Pairing of 12 active nucleons in orbits of a spherical Nilsson potential: quasi-spin bounds

Above a frozen core, the model keeps three levels (0i13/2, 1f7/2, 1f5/2) at ε = 0, 0.1, 3.4 MeV, with room for Ω = 7, 4, 3 time-reversed pairs. All 12 nucleons are paired (seniority 0). With p_j pairs in level j, and S₊ = Σ S_j₊ creating a pair in any state,
H = 0.2 p₂ + 6.8 p₃ − G S₊S₋, G = 0.4 MeV.
Bound the lowest energy E in this sector.

Bounds are rounded outwards (lower ones down, upper ones up), and the terms that go into them to the safe side. Gaps come from the printed numbers, unless stated otherwise.

The levels are quasi-spins 7/2, 2, 3/2, with S_j₊S_j₋ = p_j(Ω_j − p_j + 1). The Fermi sea p = (6, 0, 0) gives E ≤ 0 − 0.4·(6·2) = −4.8. The total quasi-spin is ≤ 7, so its Casimir gives S₊S₋ ≤ 6·9 = 54 and E ≥ 0 − 0.4·54 = −21.6. The state φ that attains 54 fills each level to 3/7, and has energy (3/7)·21.2 − 21.6 ≤ −12.51.

Pair vibrations (RPA). Close the lowest level, with seven pairs and energy 0. Let b = S_j₋/√Ω_j above and S_j₊/√Ω_j below. Then b†b is at most the number of excitations and [b, b†] ≤ 1, so Bogoliubov's sum of squares for true bosons, if stable, still bounds H from below. Give the bosons the coupling 0.0089, and bound the other 0.3911 of G by the Casimir. The modes solve
7/z + 4/(0.2 − z) + 3/(6.8 − z) = 1/0.0089.
At z = 0.095 the left side is at most 73.7 + 38.1 + 0.5 < 1/0.0089, so this chemical potential is stable, and the root below that is ≤ 0.095. Its shift from the closed level gives the zero-point energy, and the missing pair counts at the chemical potential, so E ≥ 0 − 0.095 − (0.095 − 0) − 0.3911·54 ≥ −21.31.

Schur complement. The state φ draws 6 of 14 places without replacement, so its energy variance is (6·8/13)·[138.88/14 − (21.2/14)²] ≤ 28.162. Orthogonal to φ the quasi-spin is ≤ 6, so S₊S₋ ≤ 5·8 and H ≥ 0 − 0.4·40 = −16. With φ's energy rounded down, the lower root of (−12.515 − E)(−16 − E) = 28.162 gives E ≥ −19.85.

Barta. No off-diagonal element of H is positive, so E is at least the least local energy Hψ/ψ of any ψ > 0. With the amplitude Π x_j^p_j on each placement of the 6 pairs, Hψ/ψ = Σ 2ε_j p_j − G[6 + (Σ p_j/x_j)(Σ (Ω_j − p_j) x_j)]. For x = 1, 0.9596, 0.3765, the five lowest of the 19 fillings p and the highest are
(2, 4, 0): 0.8 − 0.4·(6 + 6.1685·6.1295) ≥ −16.724
(6, 0, 0): 0 − 0.4·(6 + 6·5.9679) ≥ −16.723
(0, 3, 3): 21 − 0.4·(6 + 11.09444·7.9596) ≥ −16.723
(3, 3, 0): 0.6 − 0.4·(6 + 6.1264·6.0891) ≥ −16.722
(5, 1, 0): 0.2 − 0.4·(6 + 6.0422·6.0083) ≥ −16.722
(4, 0, 2): 13.6 − 0.4·(6 + 9.3121·7.2149) ≥ −15.675
So E ≥ −16.724.

Two-level pieces. Write H as a sum of two pieces, each with one step of the spectrum and a share of G, so that E is at least the sum of their minima. With q pairs above level k, a piece is tridiagonal in q, for two quasi-spins that Perron–Frobenius makes maximal.
k | piece | quasi-spins | q | lowest ≥
1 | 0.2 q − 0.02 S₊S₋ | 7/2, 7/2 | 0 to 6 | −0.612
2 | 6.6 q − 0.38 S₊S₋ | 11/2, 3/2 | 0 to 3 | −15.979
Piece 1 has diagonal (−0.24, −0.24, −0.16, 0, 0.24, 0.56, 0.96) and off-diagonal −0.02·(√84, √180, √240, √240, √180, √84). Shifted by 0.612, its pivots are 0.372, 0.282, 0.196, 0.123, 0.0726, 0.180, 1.4 > 0.
Piece 2 has diagonal (−13.68, −7.84, −0.48, 8.4) and off-diagonal −0.38·(√108, √140, √96). Shifted by 15.979, its pivots are 2.30, 1.36, 0.585, 0.69 > 0.
Summing both, E ≥ −16.591.

The projected BCS state (S₁₊ + 0.96 S₂₊ + 0.34 S₃₊)⁶|0⟩/6! has a squared norm of about 538, the t⁶ coefficient of (1 + t)⁷ (1 + 0.9216 t)⁴ (1 + 0.1156 t)³. It has ⟨p⟩ ≈ 3.68, 2.02, 0.302 and, from unrounded values, Σ 2ε_j⟨p_j⟩ ≤ 2.45947 and ⟨S₊S₋⟩ ≥ 47.28244, so E ≤ 2.45947 − 0.4·47.28244 ≤ −16.4535. Barta's least and greatest local energies Hψ/ψ for a converged ψ > 0 (19 components, 10 ms) give −16.4549 ≤ E ≤ −16.4548, with ⟨p⟩ ≈ 3.68, 2.02, 0.307. That upper bound is a gain of 11.6548 MeV on the sea, of which this projected state misses 0.011%.

The column G = 0.4 gives the gap from each lower bound above to −16.4548, as a share of that gain. The other two use their own gains, and retuned, unrounded bounds.
method | G = 0.1 | G = 0.4 | G = 1.6 | time
Casimir | 95% | 44% | 13% | <1 ms
bosons | 82% | 42% | 13% | 30 ms
Schur | 156% | 29% | 1.1% | <1 ms
Barta | 2.9% | 2.3% | 0.34% | 20 ms
two-level pieces | 9.8% | 1.2% | 0.070% | 9 ms